Error bounds on the dipole moment μ_z of stibine

Stibine, SbH₃, has three equal bonds from Sb, spaced evenly about the z axis at the polar angle ∠HSbz, one of them in the yz plane. It has Sb–H = 1.72 Å and ∠HSbz = 56°. Ĥ is the Coulomb Hamiltonian of 8 electrons (18 more are frozen) in 8 orbitals: 4a₁² 4e⁴ 5a₁² of Hartree–Fock (RHF) in def2-TZVP (whose core potential replaces a further 28 electrons, not counted in the labels), and the span of their 4 most occupied MP2 natural virtuals. Its rounded integrals define a finite-basis problem, not the continuum one. Energies are in mEh, with totals counted from E(RHF) = −240.980 Eh. The Fock levels are 4a₁ −747, 4e −461, 5a₁ −360, 5e 229, 6a₁ 407 and 7a₁ 433. Percentages are uncertified weights of vectors in excitations i → a of the RHF determinant (only the largest are listed).

ψ is the lowest of 924 ¹A′ states (in Cs), and A is the dipole moment μ_z, Σqz over all charges q, about the centre of nuclear charge (in D). Operators are projected on these states. Enclose ⟨A⟩ in ψ from the means E, a and standard deviations σ, Δ of Ĥ, A in trial states φ: configuration interaction truncated by excitation rank. A sharp floor under the second level may be used. Bounds are rounded outwards. Widths are taken from the printed bounds; other table entries, intermediate steps and diagnostics use unrounded values.

As an exception, ratios quoted in the text come from the printed numbers. Bounds on sin θ and the margin after ± are rounded up, and the worst-case cos θ down.

The one-electron matrix of A has the rounded eigenvalues −5.7, −4.22 (×2), −3.82, −0.84, 1.38 (×2), 4.9, and the frozen electrons add 11.65. Filling the unrounded ones from either end with 4 pairs gives A₋ = −24.3 ≤ A ≤ A₊ = 25.3. Shell by shell, RHF gives 11.650 (frozen electrons) − 2×1.738 (4a₁) − 4×2.816 (4e) + 2×1.352 (5a₁) ≈ −0.39. The determinant's Δ² = 2×3.68² (5a₁ → 7a₁) + 4×2.43² (4e → 5e) + 2×0.650² (4a₁ → 7a₁) + … ≈ 7.20², and its σ² = 246² is 19% 4e² → 5e², 12% 4e 5a₁ → 5e 7a₁ and 8.9% 5a₁² → 5e². The second ¹A′ level (81% 5a₁ → 5e), rounded down, is β = 291. A verified Cholesky factorization of Ĥ − β plus a rank-one term proves that only ψ lies below it (this step needs the whole matrix, and is not timed below).

Write ψ = φ cos θ + χ sin θ, with χ ⊥ φ. Any admixture of levels above β adds to the spread of φ's energy, so (Temple, Eckart) tan θ ≤ σ/(β − E), which for CISD is 67.82/(291 + 55.0): at worst, sin θ = 0.1924 and cos θ = 0.9813. If B ⪰ 0 has mean b in φ, Cauchy–Schwarz gives ⟨B⟩ ≥ ⟨ψ|B|φ⟩²/b ≥ (b cos θ − Δ sin θ)²/b for a positive bracket (Weinhold). Here a = −0.27 and Δ = 6.424. For B = A + 24.3 the bracket is 24.03×0.9813 − 6.424×0.1924 = 22.34, so ⟨A⟩ ≥ −24.3 + 22.34²/24.03 ≈ −3.6. For B = 25.3 − A the bracket is 25.57×0.9813 − 6.424×0.1924 = 23.86, so ⟨A⟩ ≤ 25.3 − 23.86²/25.57 ≈ 3.1. Without Δ, the bound a ± (A₊ − A₋) sin θ = −0.27 ± 9.55 is 2.9 times as wide.

The same steps for each trial state, with the milliseconds taken to find it, give:
φ | dimension | ms | E | σ | a | Δ | sin θ ≤ | lower | upper
RHF | 1 | <0.1 | 0.0 | 246 | −0.39 | 7.20 | 0.646 | −16.6 | 16.6
CISD | 87 | 0.8 | −55.0 | 67.8 | −0.27 | 6.42 | 0.193 | −3.6 | 3.1
CISDT | 299 | 6 | −55.6 | 60.5 | −0.29 | 6.39 | 0.172 | −3.2 | 2.6
CISDTQ | 625 | 39 | −57.4 | 9.85 | −0.28 | 6.34 | 0.0283 | −0.66 | 0.10
CISDTQ5 | 837 | 80 | −57.4 | 7.14 | −0.28 | 6.34 | 0.0206 | −0.55 | −0.01
CISDTQ56 | 913 | 100 | −57.4 | 0.537 | −0.280 | 6.34 | 0.00155 | −0.300 | −0.260

The RHF value, −0.3872, is first excluded by CISDTQ56, and that proves that correlation in this space raises ⟨A⟩ by 0.087 to 0.128 D. ⟨A⟩ is negative, as CISDTQ5 is the first to prove. The width at CISDTQ56 is 37% of 0.107, the distance from RHF's −0.387 to the uncertified true −0.280.

Diagonalization (uncertified) gives E₀ = −57.42 and ⟨A⟩ = −0.2801, and locates the slack. For some of the trial states, the table compares the bound on sin θ that an exact E₀ would allow with the true value, and then shows what the error χ is made of and how much it changes ⟨A⟩:
φ | E − E₀ | Eckart's √((E − E₀)/(β − E₀)) | true sin θ | χ | unsigned cosine of χ and (A − a)φ | linear term, sin 2θ ⟨χ, Aφ⟩ | ⟨A⟩ − a
CISD | 2.4 | 0.084 | 0.038 | 65% quadruples | 0.023 | −0.011 | −0.0091
CISDT | 1.8 | 0.073 | 0.032 | 92% quadruples | 0.027 | 0.011 | 0.013
CISDTQ | 0.034 | 0.0099 | 0.0035 | 53% 5-fold excitations | 0.019 | −0.00086 | −0.00080
CISDTQ5 | 0.017 | 0.0070 | 0.0024 | 98% 6-fold excitations | 0.0057 | 0.00017 | 0.00019
CISDTQ56 | 7.1×10⁻⁵ | 0.00046 | 0.00013 | 54% 7-fold excitations | 0.0014 | −2.4×10⁻⁶ | −2.3×10⁻⁶

At CISDT, the bound on sin θ is 5.4 times the truth: it allows for an error only 348 above E₀, while the root-mean-square excitation is 1880. For CISDT, (A − a)φ is 93% singles and χ mainly quadruples, and taking the two as parallel overstates the linear term 37-fold.

With CISDTQ56's sin θ ≤ 0.00155, other observables are bounded too:
observable | range | RHF | a | Δ | lower | upper
spatial extent, Σr² over the 8 active electrons, about the centre of nuclear charge (in a₀²) | [54.5, 98.2] | 76.814 | 76.508 | 6.53 | 76.487 | 76.529
number of promoted electrons, the total occupation of the orbitals that RHF leaves empty | [0, 8] | 0 | 0.1158 | 0.475 | 0.1142 | 0.1173